Weighted cluster bounds for the attractive Hubbard model on the honeycomb lattice at n = 1

Spin-½ electrons move on an infinite two-dimensional lattice with sites A and B in each cell. Each cell's bonds, with the far end's cell offset in brackets, are A–B, B–A(1,0), B–A(0,1). Each site has three bonds.

  H = −Σ_bonds t T_ij + Σ_sites (U/2) q_i²,

with T_ij = Σ_σ (c†_iσ c_jσ + h.c.) and q_i = n_i − 1. Here t = 1 and U = −8. There is n = 1 electron per site, and e is the ground-state energy per site. How well do clusters of 2 to 8 sites, and stars, bound e from below?

Bounds are rounded outwards (lower ones down, upper ones up), and levels are rounded down unless marked “about”. Unless stated otherwise, gaps and percentages come from the printed numbers.

Single bonds. Sharing each site's terms equally among its bonds writes H as a sum of two-site operators h.
  3 per cell: h = −T_12 − (4/3)(q_1² + q_2²). Its covalent and even ionic singlets form [[0, −2], [−2, −8/3]]. With N = 0 to 4 electrons the lowest levels are −8/3, −7/3, −4/3 − (2/3)√13 ≥ −3.7371, −7/3 and −8/3.
The minima add, so e ≥ 3 × (−3.7371)/2 ≥ −5.6057.

Stars. Give each site its own terms and half of each of its bonds. Its neighbours then enter through a single orbital 2, with hopping ½√(Σt²).
  Σt² = 3 × 1², so h = −√0.75 T_12 − 4 q_1², with lowest levels −4, −2 − 0.5√19 ≥ −4.1795, −2 − √7 ≥ −4.6458, −2 − 0.5√19 ≥ −4.1795 and −4 for N = 0 to 4.
So e ≥ 2 × (−4.6458)/2 = −4.6458.

Upper bounds come from trial states. Uncorrelated sites, filled at random so as to minimize just the on-site terms, have energy −4. A Hartree–Fock state (densities that differ by up to 1.82 on equivalent sites) gives e ≤ −4.3639. Separate strips holding 11/12 of the bonds, in matrix-product states of bond dimension 120, give e ≤ −4.3965. A gap is the distance from a lower bound to −4.3965, relative to the energy −4 + 4.3965 = 0.3965 gained over the uncorrelated sites.

Anderson's clusters. Averaging a ground state over the lattice's symmetries keeps its energy and gives equivalent terms equal means. All sites are equivalent. So if a cluster operator h has the same total coefficient, for each type of term, as one cell of H, then 2e = ⟨h⟩, which is at least the lowest level λ of h over all sectors of particle number and Sᶻ. Particle–hole symmetry makes a chemical potential unnecessary. A cluster's means refer to the lowest state of h, or to a mixture if there are several. The table gives the lower bound on e when each total is shared equally, and when the shares are optimized. Sites are named by position, so B10 is site B of cell (1,0).
row | sites | shape | bonds | largest sector | equal weights | optimized | gap | seconds
(a) | A00 B00 A01 | path | 2 | 9 | −5.0035 | −4.8827 | 123% | <0.1
(b) | A00 B00 A01 A10 | star | 3 | 36 | −4.8137 | −4.6181 | 56% | <0.1
(c) | A01 B01 A10 B10 A11 | path | 4 | 100 | −4.8661 | −4.7431 | 87% | 0.1
(d) | A00 B00 A01 B01 A10 | tree | 4 | 100 | −4.8407 | −4.5997 | 51% | 0.2
(e) | B00 A01 B01 A10 B10 A11 | 6-ring | 6 | 400 | −4.7320 | −4.7320 | 85% | 0.1
(f) | A01 B01 A02 B10 A11 B11 | tree | 5 | 400 | −4.7752 | −4.5579 | 41% | 0.3
(g) | A00 B00 A01 B01 A10 B10 A11 | 6-ring, one dangling site | 7 | 1225 | −4.6925 | −4.5836 | 47% | 2
(h) | A01 B01 A02 B02 B10 A11 B11 | tree | 6 | 1225 | −4.7878 | −4.5466 | 38% | 2
(i) | A01 B01 A02 B02 B10 A11 B11 A12 | 6-ring, two dangling sites | 8 | 4900 | −4.6918 | −4.5414 | 37% | 12
(j) | A01 B01 A02 A10 B10 A11 B11 A20 | tree | 7 | 4900 | −4.7425 | −4.5240 | 32% | 5
With equal weights (c), (d), (h) and (j) each lose to some smaller cluster. Optimized, (b) with 4 sites beats every equal-weight row. At equal size, optimized (f) beats (e), (h) beats (g) and (j) beats (i) despite having fewer bonds.

Number the sites as listed, from 1. Row (a) has bonds 12 23. Its optimized weights round to
  h = −3(T_12 + T_23)/2 − 1.23(q_1² + q_3²)/2 − 6.77 q_2².
With 0, 1, 2, … electrons the lowest levels are about −8.00, −8.05, −9.765, −9.38, −9.765, −8.05, −8.00. The proved minimum gives e ≥ −9.7653/2 ≥ −4.8827.

Row (d) has bonds 12 23 25 34. Its optimized weights round to
  h = −1.81(T_12 + T_25)/2 − 1.06 T_23 − 0.13 T_34 − 0.62(q_1² + q_5²)/2 − 6.26 q_2² − 1.16 q_3² + 0.04 q_4².
The levels are about −8.00, −8.07, −9.15, −9.203, −9.199, −9.203, −9.199, −9.203, −9.15, −8.07, −8.00. The proved minimum gives e ≥ −9.2033/2 ≥ −4.6017. A separate certificate, not shown, has less rounded coefficients, and its own minimum over all particle numbers gives −4.5997.

Row (f) has bonds 12 23 25 45 56. Its optimized weights round to
  h = −1.94(T_12 + T_23 + T_45 + T_56)/4 − 1.06 T_25 − 0.63(q_1² + q_3² + q_4² + q_6²)/4 − 7.37(q_2² + q_5²)/2.
The levels are about −8.00, −8.02, −8.87, −8.85, −9.097, −9.00, −9.116, −9.00, −9.097, −8.85, −8.87, −8.02, −8.00. The proved minimum gives e ≥ −9.1158/2 = −4.5579.

Row (j) has bonds 12 23 26 45 56 58 67. In its certificate, h is the sum over rows of the coefficient times the average of the operators.
operators | equal share | mean at equal shares (uncertified) | optimized coefficient, rounded
T_ij, total −3:
  T_12, T_23, T_45, T_58 | 4/7 | 0.92 | −1.02
  T_26, T_56 | 2/7 | 0.58 | −1.56
  T_67 | 1/7 | 1.15 | −0.42
q_i², total −8:
  q_1², q_3², q_4², q_8² | 1/2 | 0.91 | −0.29
  q_2², q_5² | 1/4 | 0.80 | −4.06
  q_6² | 1/8 | 0.80 | −3.45
  q_7² | 1/8 | 0.88 | −0.2
The levels are about −8.00, −8.01, −8.75, −8.75, −8.97, −8.93, −9.048, −9.00, −9.048, −9.00, −9.048, −8.93, −8.97, −8.75, −8.75, −8.01, −8.00. The proved minimum gives e ≥ −9.0481/2 ≥ −4.5241. A separate certificate with less rounded coefficients gives −4.5240. Equal weights let ⟨T_67⟩ exceed ⟨T_26⟩ by 0.57, and the optimum brings both to about 0.69.

Reweighting (j) gains 0.2185, or 63% of its gap at equal weights. By the unrounded bounds of separate runs, reweighting only q_i² gives 53% of that gain and only T_ij gives 9%.

The gap 0.1275 of (j) splits among the terms of H by the difference of their uncertified means:
term | coefficient per site | mean in the bound | in the best trial state | part of the gap
T_ij | −1.5 | 0.693 | 0.496 | 0.296
q_i² | −4 | 0.871 | 0.913 | −0.168

Result: −4.5240 ≤ e ≤ −4.3965, a gap of 32%. The lower bound comes from the separate certificate for row (j). The best mean-field energy found, −4.3639, is too high by 0.0326 to 0.1601.